Two qubits with YY coupling, and one mode with transverse coupling

With Pauli matrices X, Y, Z and an untruncated oscillator a, in units of a's quantum,
H = 0.5Z₁ + Z₂ − 0.5Y₁Y₂ + a†a + (X₁ + X₂)(a + a†).
Bound the ground energy E from below, by sums of squares and by constraints on the ground state's moments.

Bounds are rounded outwards (lower ones down, upper ones up). Gaps and percentages come from the printed numbers, unless stated otherwise.

H is real and commutes with Z₁Z₂(−1)^(a†a). A Ritz state with up to 20 quanta gives E ≤ −4.1826838, which is S ≈ 2.60 below the uncoupled level at −1.581. Dropping the square A†A with A = X₁ + X₂ + a leaves −2 + 0.5Z₁ + Z₂ − 2X₁X₂ − 0.5Y₁Y₂, so E ≥ −4.5496, a gap of 0.14 S.

Any other squares A†A may be dropped too, if what remains acts on the qubits alone. Letting A combine a, a† and qubit operators of the same symmetry gives −4.2320, closing 87% of that gap. Further terms in A, the best pair first, with the runners-up in brackets:
Y₁Y₂a and Y₁Y₂a†: −4.1891, 98% closed (in their place, the pair with Z₁Z₂a would reach about −4.1897 and that with Z₁a −4.2094).

Pruned and rounded, such a certificate is H = R + Σ Qᵢⱼvᵢ†vⱼ, with Q positive semidefinite and given by its lower triangle:
v = (X₁, X₂, iY₂, X₁Z₂, iZ₁Y₂, a, a†),
Q = [1.208; 0.899, 1.062; −0.59, −0.083, 0.68; 0.368, −0.183, −0.663, 0.716; −0.213, −0.031, 0.226, −0.22, 0.082; 0.898, 1.011, −0.125, −0.128, −0.046, 0.97; 0.102, −0.011, −0.125, 0.128, −0.046, 0, 0.03].
Expanding reproduces H's terms with oscillators, here up to adjoints:
X₁a: 0.898 + 0.102 = 1
X₂a: 1.011 − 0.011 = 1
a†a: 0.97 + 0.03 = 1
iY₂a: 0.125 − 0.125 = 0
X₁Z₂a: −0.128 + 0.128 = 0
iZ₁Y₂a: 0.046 − 0.046 = 0
What remains is R = −3.778 + 0.048Z₁ + 0.098Z₂ − 0.472X₁X₂ − 0.074Y₁Y₂ − 0.062Z₁Z₂, whose lowest eigenvalue gives E ≥ −4.265. This short version closes 78% of the first gap.

Allowing every A that is linear in the oscillator is the same as minimizing ⟨H⟩ over moments of degree 2 with all ⟨A†A⟩ ≥ 0, and gives −4.1876. An eigenstate also has ⟨[H, O]⟩ = 0, which that optimum violates. Of the most violated cases, these four gain most, with shares from unrounded bounds:
[H, X₁a] = −1 − X₁X₂ − X₁a + iY₁a + iZ₁Y₂a has the mean 0.044. Imposed alone, it closes 34% of what is left.
[H, X₁Z₂a] = −Z₂ − iX₁Y₂ − X₁Z₂a + iY₁Z₂a − 2i(X₁Y₂a² + X₁Y₂a†a) has the mean −0.085. Imposed alone, it closes 26% of what is left.
[H, Z₁X₂a] = −Z₁ − iY₁X₂ − Z₁X₂a + 2iZ₁Y₂a − 2i(Y₁X₂a² + Y₁X₂a†a) has the mean 0.076. Imposed alone, it closes 18% of what is left.
[H, X₁X₂a²] = −2(X₁a + X₂a) − 2X₁X₂a² + 2iX₁Y₂a² + iY₁X₂a² has the mean 0.15. Imposed alone, it closes 13% of what is left.
A ground state has ⟨O†[H, O]⟩ ≥ 0 as well, since O cannot lower its energy. One case limits the fourth moment:
O = a²: ⟨2(X₁a†²a + X₂a†²a) + 2a†²a²⟩ ≤ 0.

In the table O runs over the products whose commutator fits the degree, and ⟨Oᵢ†[H, Oⱼ]⟩ is a positive matrix.
constraints | moments | lower bound | gap/S | time
degree 2: squares | 27 | −4.1876 | 0.0019 | 9 ms
and [H, O] | 27 | −4.18332 | 2.4e-4 | 10 ms
and O†[H, O] | 27 | −4.18299 | 1.2e-4 | 30 ms
degree 4: squares alone | 65 | −4.1876 | 0.0019 | 30 ms
and O†[H, O] for O = a² | 65 | −4.18290 | 8.3e-5 | 20 ms
and [H, O] | 65 | −4.18285 | 6.4e-5 | 30 ms
and O†[H, O] | 65 | −4.1826856* | 6.9e-7 | 0.1 s
*Proved, but the solver was too inaccurate to tell whether these constraints give more.
Squares of degree 4 alone gain nothing, as their quartic terms cannot cancel. The solver's residuals are bounded with the ground state's ‖aᵏψ‖ ≤ 2ᵏ, which follows from taking those powers for O. Maximizing ⟨H⟩ under the last row's constraints gives E ≤ −4.18253 with no trial state.

With ⟨H⟩ held below the Ritz bound, the sixth row encloses these moments of the equal mixture of ground states:
moment | first row's optimum (uncertified) | proved
⟨Z₁⟩ | −0.125 | [−0.139, −0.136]
⟨Z₂⟩ | −0.251 | [−0.265, −0.262]
⟨Y₁Y₂⟩ | 0.092 | [0.065, 0.067]
⟨X₁a⟩ | −1.928 | [−1.927, −1.924]
⟨X₂a⟩ | −1.883 | [−1.880, −1.877]
⟨a²⟩ | 3.811 | [3.801, 3.807]
⟨a†a⟩ | 3.795 | [3.786, 3.795]